Weighted clusters for the SU(3) Heisenberg model on the lonsdaleite lattice, J = (1, 1)

SU(3) spins, each with three colours, sit on the infinite lonsdaleite lattice (hexagonal diamond). Its 3D cell has four sites (A1 to A4), and A2(−1,0,0) is A2 shifted by (−1,0,0) cells. Each cell's eight bonds form two symmetry classes:
class 1, J₁ = 1: A1–A2, A1–A2(−1,0,0), A1–A2(0,1,0), A3–A4, A3–A4(−1,0,0), A3–A4(0,1,0) (making sheets)
class 2, J₂ = 1: A1–A3, A2–A4(0,0,−1) (making dimers)
H = Σ J Pᵢⱼ counts each bond once. Pᵢⱼ swaps two sites' colours. Bound the ground-state energy per site, e.

Bounds are rounded outwards (lower ones down, upper ones up), and a tiny safety margin can shift even round values. Unless stated otherwise, gaps and percentages come from the printed numbers.

Let p₁, p₂ be the means of ⟨P⟩ over each class. Then e = 1.5 p₁ + 0.5 p₂. The contents of Young diagrams with at most three rows show 3p₁ + p₂ ≥ −2 on a four-arm star (A1, A2, A3, A2(−1,0,0), A2(0,1,0)). Multiplying by 0.5 gives e ≥ −1.0000.

Any state bounds e from above. These repeat a unit along the given cell vectors, perhaps with commuting or disjoint gates on top, so that interval arithmetic can evaluate them on the infinite lattice.
optimized unit | repeated by | e ≤
four unentangled spins | (1,0,0) (0,1,0) (0,0,1) | 10⁻⁶
two 8-site clusters | (2,0,0) (0,2,0) (0,0,1) | −0.4412
two 10-site clusters joined by six 3-site gates | (1,2,0) (1,0,1) (1,−1,−1) | −0.4983

For Anderson's cluster bound, spread one cell's total couplings, 6 for p₁ and 2 for p₂, over the matching terms in a cluster, to make an operator W. Averaged over its symmetry copies, ⟨W⟩ = 4e in the ground state, so e ≥ λ/4 for its lowest eigenvalue λ. The weights can be tuned, and other terms added with weights that cancel over equivalent places, since neither changes that average. These are five of 32 clusters tried with tuned weights, each the best trade-off of bound and simplicity in its size range, except IV, picked as a weaker contrast:
I, A1 with its four neighbours: A1, A3, A2, A2(−1,0,0), A2(0,1,0)
II, A1 with its four neighbours and one further site: A1, A2, A3, A2(−1,0,0), A2(0,1,0), A4
III, a class-1 bond with its six neighbours and one further site: A1, A2, A3, A1(1,0,0), A1(0,−1,0), A4(0,0,−1), A2(−1,0,0), A2(0,1,0), A3(0,0,−1)
IV, A1 with its four neighbours and four further sites: A1, A3, A2, A2(−1,0,0), A2(0,1,0), A4(0,0,−1), A4(−1,0,−1), A4(0,1,−1), A3(0,0,−1)
V, a class-1 bond with its six neighbours and three further sites: A1, A2, A3, A1(1,0,0), A1(0,−1,0), A4(0,0,−1), A2(−1,0,0), A2(0,1,0), A3(0,0,−1), A4(−1,0,−1), A4(0,1,−1)

The table has certified lower bounds on e, with the number of free weights in brackets. The gap is from a row's best bound to the best trial state's energy, relative to 1.1650, that state's depth below the infinite-temperature energy 2/3.
cluster | sites | bonds by class | equal weights | tuned weights | added pair terms | added three-site terms | gap | seconds
I | 5 | 3+1 | −1.0001 | none free | none free | none free | 43% | <0.1
II | 6 | 4+1 | −1.1225 | −1.0001 (2) | −1.0001 (5) | −0.9986 (11) | 43% | 0.3
III | 9 | 6+2 | −1.1873 | −0.9721 (4) | −0.9474 (13) | −0.9267 (40) | 37% | 2
IV | 9 | 6+4 | −1.1432 | −1.0001 (2) | −1.0000 (5) | −0.9861 (15) | 42% | 3
V | 11 | 8+4 | −1.1402 | −0.9667 (6) | −0.9339 (21) | not run | 37% | 11
On III, tuned weights close 31% of the gap from −1.1873, added pair terms 3.6% and added three-site terms 3.0%.

Number the sites of III from 1 to 9. Each row's terms share its weight evenly.
for | terms | equal weight | mean in a ground state of that W | tuned weight
p₁ | 1–2 | 1 | 0.007 | 2.386
p₁ | 1–7, 1–8 | 2 | −0.642 | 1.736
p₁ | 2–4, 2–5 | 2 | −0.853 | 1.762
p₁ | 6–9 | 1 | −0.952 | 0.116
p₂ | 1–3 | 1 | −0.642 | 0.868
p₂ | 2–6 | 1 | −0.172 | 1.132
Equal weights let p₁ be −0.952 on 6–9 but 0.007 on the equivalent 1–2. Tuning gives these two terms the weights 0.12 and 2.4, and both means become −0.462 in a mixture of the tuned W's lowest states. For the Young diagrams [4,3,2], [5,2,2], [3,3,3], [6,2,1], [7,1,1], W's lowest levels are −3.8884, −3.8884, −3.8691, −3.7225, −3.5729, and no other sector goes below the least of them. With these rounded weights, interval Cholesky factorization proves W ≥ −3.8885, so e ≥ −0.9722. The table's −0.9721 comes from a separate certificate, with the weights tuned to seven decimals.

That optimum still tells apart operators that the lattice makes equivalent. Added terms equalize the sets (a) and (b) in turn, each the best of up to four tried, using eight of the nine further free weights.
set | added terms | mean just before its turn | weight
(a) | P on 1–6 | 0.323 | 0.055
(a) | P on 2–3 | 0.473 | 0.046
(a) | P on 2–9 | 0.364 | 0.154
(a) | P on 3–7, 3–8 | −0.145 | −0.181
(a) | P on 4–6, 5–6 | 0.087 | −0.074
(a) | P on 7–9, 8–9 | 0.210 | 0
(b) | P on 1–4, 1–5 | 0.456 | 0.045
(b) | P on 2–7, 2–8 | 0.460 | 0.098
(b) | P on 4–5 | −0.604 | −0.055
(b) | P on 7–8 | −0.610 | −0.088
The six earlier weights are now 1.98, 1.882, 2.058, 0.08, 0.947, 1.053. With this rounding, W ≥ −3.7908, so e ≥ −0.9477, a gain of 0.0245. With unrounded weights, the two steps bring 26% and 74% of the gain. The table's −0.9474 comes from a separate certificate, with all 13 free weights tuned to seven decimals.

The best lower bound is the table's entry for III with added three-site terms, whose certificate isn't printed. So −0.9267 ≤ e ≤ −0.4983, which is 0.4983 to 0.9267 below the unentangled state's 0.
uncertified mean | optimum of cluster III | best trial state | difference × coefficient in e
p₁ | −0.4638 | −0.2459 | 0.3269
p₂ | −0.4618 | −0.2591 | 0.1014
The last column adds up to 0.4283, which differs from cluster III's gap of 0.4284 owing to rounding.

Retuning cluster III, without added terms, at other values of J₂ gives these bounds, beside its uncertified means:
J₂ | e ≥ | p₁ | p₂
0.25 | −0.9236 | −0.63 | 0.16
0.5 | −0.9140 | −0.61 | −0.005
0.75 | −0.9285 | −0.57 | −0.21
1.25 | −1.0629 | −0.37 | −0.81
1.5 | −1.1669 | −0.36 | −0.84
2 | −1.3821 | −0.34 | −0.87